28 free fermions in a polyomino of 13 squares

· · A B ·
C D E F G
H I J K ·
· L M · ·

A to M are unit squares. Spinless fermions fill the lowest 28 levels λₙ of the continuum −∇² in their union, which has hard walls. Bound each level and the total energy. How sharp is Yang's inequality?

Bounds are rounded outwards (lower ones down, upper ones up). Gaps and percentages come from the printed bounds.

With area 13, the Li–Yau bound on the sum is 2π×28²/13 ≥ 378.9. Cutting the region into rectangles, and freeing each side that isn't entirely wall, lowers every level. A rectangle's levels are π² times the sum of (half-waves/length)² along x and y:

piece | size | hard on | levels/π²
AB | 2×1 | left, right, top | (1/2)² + (1/2)² = 1/2; 1 + (1/2)² = 5/4; (1/2)² + (3/2)² = 5/2; (3/2)² + (1/2)² = 5/2; too high: 1 + (3/2)² = 13/4
CDEFHIJK | 4×2 | left | (1/8)² + 0 = 1/64; (3/8)² + 0 = 9/64; (1/8)² + (1/2)² = 17/64; (3/8)² + (1/2)² = 25/64; (5/8)² + 0 = 25/64; (5/8)² + (1/2)² = 41/64; (7/8)² + 0 = 49/64; (1/8)² + 1 = 65/64; (7/8)² + (1/2)² = 65/64; (3/8)² + 1 = 73/64; (9/8)² + 0 = 81/64; (5/8)² + 1 = 89/64; (9/8)² + (1/2)² = 97/64; (7/8)² + 1 = 113/64; (11/8)² + 0 = 121/64; (11/8)² + (1/2)² = 137/64; (1/8)² + (3/2)² = 145/64; (9/8)² + 1 = 145/64; (3/8)² + (3/2)² = 153/64; too high: (5/8)² + (3/2)² = 169/64
G | 1×1 | right, bottom, top | (1/2)² + 1 = 5/4; too high: (3/2)² + 1 = 13/4
LM | 2×1 | left, right, bottom | (1/2)² + (1/2)² = 1/2; 1 + (1/2)² = 5/4; (1/2)² + (3/2)² = 5/2; (3/2)² + (1/2)² = 5/2; too high: 1 + (3/2)² = 13/4

Hard partitions raise every level:

piece | size | levels/π²
ABEFJK | 2×3 | (1/2)² + (1/3)² = 13/36; (1/2)² + (2/3)² = 25/36; 1 + (1/3)² = 10/9; (1/2)² + 1 = 5/4; 1 + (2/3)² = 13/9; 1 + 1 = 2; (1/2)² + (4/3)² = 73/36; (3/2)² + (1/3)² = 85/36; (3/2)² + (2/3)² = 97/36; 1 + (4/3)² = 25/9; (1/2)² + (5/3)² = 109/36; (3/2)² + 1 = 13/4; 1 + (5/3)² = 34/9; (3/2)² + (4/3)² = 145/36; 2² + (1/3)² = 37/9; (1/2)² + 2² = 17/4; too high: 2² + (2/3)² = 40/9
CDHI | 2×2 | (1/2)² + (1/2)² = 1/2; (1/2)² + 1 = 5/4; 1 + (1/2)² = 5/4; 1 + 1 = 2; (1/2)² + (3/2)² = 5/2; (3/2)² + (1/2)² = 5/2; 1 + (3/2)² = 13/4; (3/2)² + 1 = 13/4; (1/2)² + 2² = 17/4; 2² + (1/2)² = 17/4; too high: (3/2)² + (3/2)² = 9/2
G | 1×1 | 1 + 1 = 2; too high: 1 + 2² = 5
LM | 2×1 | (1/2)² + 1 = 5/4; 1 + 1 = 2; (3/2)² + 1 = 13/4; (1/2)² + 2² = 17/4; too high: 1 + 2² = 5

Crouzeix–Raviart levels μₙ on triangles of diameter at most h give 1/λₙ ≤ 1/μₙ + (0.1893h)² (Liu). This proves λ₃₀ ≥ 36.8, which lets the Lehmann–Goerisch method turn 29 piecewise polynomial Ritz functions into lower bounds. Level by level, there are four lower bounds and two upper ones:

n | ≥ cut | ≥ enclosing 5×4 box | ≥ Liu | ≥ Lehmann | ≤ Ritz | ≤ partitioned
1 | 0.15 | 1.01 | 1.98 | 1.9917 | 1.9918 | 3.57
2 | 1.38 | 2.19 | 3.64 | 3.6639 | 3.6640 | 4.94
3 | 2.62 | 2.86 | 5.24 | 5.2634 | 5.2635 | 6.86
4 | 3.85 | 4.04 | 6.77 | 6.8016 | 6.8017 | 10.97
5 | 3.85 | 4.16 | 7.30 | 7.3601 | 7.3602 | 12.34
6 | 4.93 | 5.94 | 9.78 | 9.8545 | 9.8546 | 12.34
7 | 4.93 | 6.02 | 10.85 | 10.9245 | 10.9246 | 12.34
8 | 6.32 | 6.93 | 11.00 | 11.0806 | 11.0807 | 12.34
9 | 7.55 | 7.13 | 12.71 | 12.7886 | 12.7887 | 14.26
10 | 10.02 | 8.78 | 14.15 | 14.2667 | 14.2668 | 19.74
11 | 10.02 | 9.10 | 14.99 | 15.0865 | 15.0866 | 19.74
12 | 11.25 | 10.26 | 15.45 | 15.5522 | 15.5523 | 19.74
13 | 12.33 | 10.48 | 17.55 | 17.7102 | 17.7104 | 19.74
14 | 12.33 | 11.44 | 18.14 | 18.3384 | 18.3385 | 20.02
15 | 12.33 | 11.86 | 19.60 | 19.7392 | 19.7393 | 23.31
16 | 12.49 | 12.33 | 20.68 | 20.8901 | 20.8903 | 24.68
17 | 13.72 | 13.42 | 21.56 | 21.7878 | 21.7879 | 24.68
18 | 14.95 | 14.82 | 23.14 | 23.4086 | 23.4087 | 26.60
19 | 17.42 | 15.42 | 24.47 | 24.7518 | 24.7520 | 27.42
20 | 18.65 | 15.81 | 25.00 | 25.3433 | 25.3436 | 29.89
21 | 21.12 | 16.18 | 26.48 | 26.8001 | 26.8004 | 32.08
22 | 22.36 | 16.67 | 27.81 | 28.1470 | 28.1475 | 32.08
23 | 22.36 | 17.00 | 28.26 | 28.6077 | 28.6082 | 32.08
24 | 23.59 | 18.97 | 28.56 | 28.9174 | 28.9179 | 32.08
25 | 24.67 | 19.73 | 30.15 | 30.5726 | 30.5733 | 37.29
26 | 24.67 | 19.76 | 31.48 | 31.9148 | 31.9163 | 39.76
27 | 24.67 | 19.96 | 32.58 | 33.0236 | 33.0261 | 40.58
28 | 24.67 | 21.73 | 33.84 | 34.3574 | 34.3607 | 41.95

Below, bracketing sums the cut and partitioned columns, and the finer Liu row and the last row sum theirs. The other rows are separate runs. Rows with a polynomial degree use Lehmann–Goerisch and Ritz, on meshes that are plain or graded towards the re-entrant corners. Liu's totals are compared with the last upper bound.

method | size | total ≥ | total ≤ | gap/upper | time
bracketing | 4 and 4 pieces | 369 | 634 | 42% | –
Liu, h = 0.35 | 588 edges | 455.3 | – | 14% | 0.1 s
Liu, h = 0.088 | 9840 edges | 523.1 | – | 1.1% | 2.7 s
degree 2 | 173 functions | no bound, as Ritz value 29 is 39.39 | 558.0 | – | 20 ms
degree 3 | 415 functions | 513 | 531 | 3.4% | 70 ms
degree 3, graded | 925 functions | 519 | 531 | 2.3% | 0.1 s
degree 5, graded | 4111 functions | 528.944 | 528.957 | 0.0025% | 0.6 s

In the plane, Yang's second inequality limits each level to three times the mean of those before it. For n = 2 to 28, the Ritz values make that at most 5.98, 8.49, 11.0, 13.3, 15.1, 17.5, 19.7, 21.4, 23.3, 25.2, 27.1, 28.7, 30.6, 32.3, 34.1, 35.9, 37.7, 39.5, 41.3, 43.0, 44.8, 46.6, 48.3, 49.9, 51.6, 53.3, 55.0. It comes closest at n = 6, where Lehmann's bound is 65% of the limit.